Does a stack of three dielectric layers reflect at every angle up to 60°?

An infinite stack of period 1 has thicknesses d = 0.1, 0.7 and 0.2 and permittivities ε = 12.5, 16 and 2.5. Let ν be the period over the vacuum wavelength, and λ = (2πν)². Light that has angle θ in vacuum obeys −(p u′)′ = λ w u, with p = 1 and w = ε − sin²θ for TE waves, or p = 1/ε and w = 1 − sin²θ/ε for TM waves. The first gap runs from ν₁ to ν₂. Is any frequency in it for both polarizations and all θ ≤ 60°?

Bounds are rounded outwards (lower ones down, upper ones up). Percentages come from the printed numbers.

As θ grows w falls, so by min–max every edge rises, and only ν₂ at 0° and ν₁ at 60° matter. At 0° the two polarizations have the same bands, so start there with TE. The edges are the two lowest antiperiodic eigenvalues λⱼ = 1/xⱼ, and by Hadamard's theorem the period's transfer matrix has (2 + tr T)/4 = Π(1 − λxⱼ). A layer with r = d/p, m = wd and φ² = λrm multiplies (u, pu′) by [[cos φ, r sin φ/φ], [−λm sin φ/φ, cos φ]]. The running product T is a power series with exact rational coefficients, shown here cut short and rounded:

through layer | r | m | T₁₁ | T₁₂ | T₂₁ | T₂₂
1 | 0.1 | 1.25 | 1 − 0.0625λ + 0.00065104λ² | 0.1 − 0.0020833λ | −1.25λ + 0.026042λ² | 1 − 0.0625λ + 0.00065104λ²
2 | 0.7 | 11.2 | 1 − 4.8575λ + 3.9683λ² | 0.8 − 1.3525λ | −12.45λ + 20.261λ² | 1 − 5.1025λ + 4.2935λ²
3 | 0.2 | 0.5 | 1 − 7.3975λ + 8.3052λ² | 1 − 2.4163λ | −12.95λ + 23.320λ² | 1 − 5.5525λ + 5.2320λ²

The full, unrounded product has
(2 + tr T)/4 ≈ 1 − 3.2375 λ + 3.38430 λ² − 1.39231 λ³ + 0.304062 λ⁴ − 0.0410901 λ⁵ + …

The xⱼ are the Green's operator's eigenvalues, all positive, and Newton's identities give its traces sₙ = Σ xⱼⁿ:
s₁ = Σr Σm/4 = 1×12.95/4 = 3.2375
s₂ ≈ 3.2375 s₁ − 3.38430 × 2 ≈ 3.71281
s₃ ≈ 3.2375 s₂ − 3.38430 s₁ + 1.39231 × 3 ≈ 5.24048
s₄ ≈ 3.2375 s₃ − 3.38430 s₂ + 1.39231 s₁ − 0.304062 × 4 ≈ 7.69215
s₅ ≈ 3.2375 s₄ − 3.38430 s₃ + 1.39231 s₂ − 0.304062 s₁ + 0.0410901 × 5 ≈ 11.5584

Since x₁ ≤ s₁, ν₁ ≥ 0.0884 (Lyapunov, Krein). The ratio sₙ/sₙ₋₁ bounds x₁ from below, being a weighted mean of the xⱼ. Likewise the roots of (s₃ − xs₂)(s₅ − xs₄) = (s₄ − xs₃)² are Ritz values, and bound x₁ and x₂ from below. From these s₂ to s₅, x² − 2.3737x + 1.2786 ≈ 0, so x₁ ≥ 1.5474 and x₂ ≥ 0.826. Each leaves less of s₅ for the other: x₁⁵ + x₂⁵ ≤ s₅, with x₂ ≤ x₁, gives x₁ ≤ 1.6205 and x₂ ≤ 1.22. The exact traces confirm all four. Without rounding, in terms of ν = 1/(2π√x), and ending at other traces, against a true gap of about 0.028017 (uncertified, from the roots of 2 + tr T):

last trace | ν₁ | ν₂ | share of the gap proved
1 | ≥ 0.0884 | ≥ 0.125 | none
2 | [0.114, 0.149] | ≥ 0.136 | none
3 | [0.120, 0.134] | ≥ 0.137 | 10.7%
4 | [0.1233, 0.1309] | [0.139, 0.330] | 28.9%
5 | [0.1250, 0.1280] | [0.144, 0.176] | 57.1%
6 | [0.12601, 0.12644] | [0.1513, 0.1568] | 88.7%
7 | [0.126170, 0.126212] | [0.15373, 0.15456] | 98.2%
8 | [0.1261858, 0.1261898] | [0.15413, 0.15426] | 99.7%
9 | [0.1261873, 0.1261878] | [0.154194, 0.154212] | 99.96%

For TM at 60°:

through layer | r | m | T₁₁ | T₁₂ | T₂₁ | T₂₂
1 | 1.25 | 0.094 | 1 − 0.05875λ + 0.00057526λ² | 1.25 − 0.024479λ | −0.094λ + 0.0018408λ² | 1 − 0.05875λ + 0.00057526λ²
2 | 11.2 | 0.6671875 | 1 − 4.8478λ + 3.8785λ² | 12.45 − 19.301λ | −0.76119λ + 1.2232λ² | 1 − 4.6290λ + 3.6017λ²
3 | 0.5 | 0.14 | 1 − 5.2634λ + 4.6644λ² | 12.95 − 22.058λ | −0.90119λ + 1.9301λ² | 1 − 6.4070λ + 6.4864λ²

The full, unrounded product has
(2 + tr T)/4 ≈ 1 − 2.91759 λ + 2.78770 λ² − 1.05531 λ³ + 0.212807 λ⁴ − 0.0266056 λ⁵ + …

s₁ = Σr Σm/4 = 12.95×0.9011875/4 = 2.91759453125
s₂ ≈ 2.91759 s₁ − 2.78770 × 2 ≈ 2.93694
s₃ ≈ 2.91759 s₂ − 2.78770 s₁ + 1.05531 × 3 ≈ 3.60134
s₄ ≈ 2.91759 s₃ − 2.78770 s₂ + 1.05531 s₁ − 0.212807 × 4 ≈ 4.54766
s₅ ≈ 2.91759 s₄ − 2.78770 s₃ + 1.05531 s₂ − 0.212807 s₁ + 0.0266056 × 5 ≈ 5.84028

From these s₂ to s₅, x² − 2.0046x + 0.90963 ≈ 0, so x₁ ≥ 1.3104 and x₂ ≥ 0.694. Then x₁ ≤ 1.4154 and x₂ ≤ 1.15. The exact traces confirm all four. Without rounding, in terms of ν = 1/(2π√x), and ending at other traces, against a true gap of about 0.02183:

last trace | ν₁ | ν₂ | share of the gap proved
1 | ≥ 0.0931 | ≥ 0.131 | none
2 | [0.121, 0.159] | ≥ 0.144 | none
3 | [0.128, 0.144] | ≥ 0.144 | none
4 | [0.1317, 0.1414] | [0.146, 0.396] | 21.1%
5 | [0.1337, 0.1391] | [0.148, 0.192] | 40.8%
6 | [0.1356, 0.1368] | [0.1545, 0.1619] | 81.1%
7 | [0.13610, 0.13622] | [0.1573, 0.1585] | 96.6%
8 | [0.136147, 0.136159] | [0.15790, 0.15805] | 99.6%
9 | [0.1361515, 0.1361527] | [0.157971, 0.157991] | 99.9%

So ν₁ at 60° lies in [0.1361515, 0.1361527] for TM, and nine traces likewise put it in [0.12931, 0.12932] for TE, against [0.154194, 0.154212] for ν₂ at 0°. Hence 0.1361527 < ν < 0.154194 is in the gap throughout, which is 64% of the gap proved at 0°.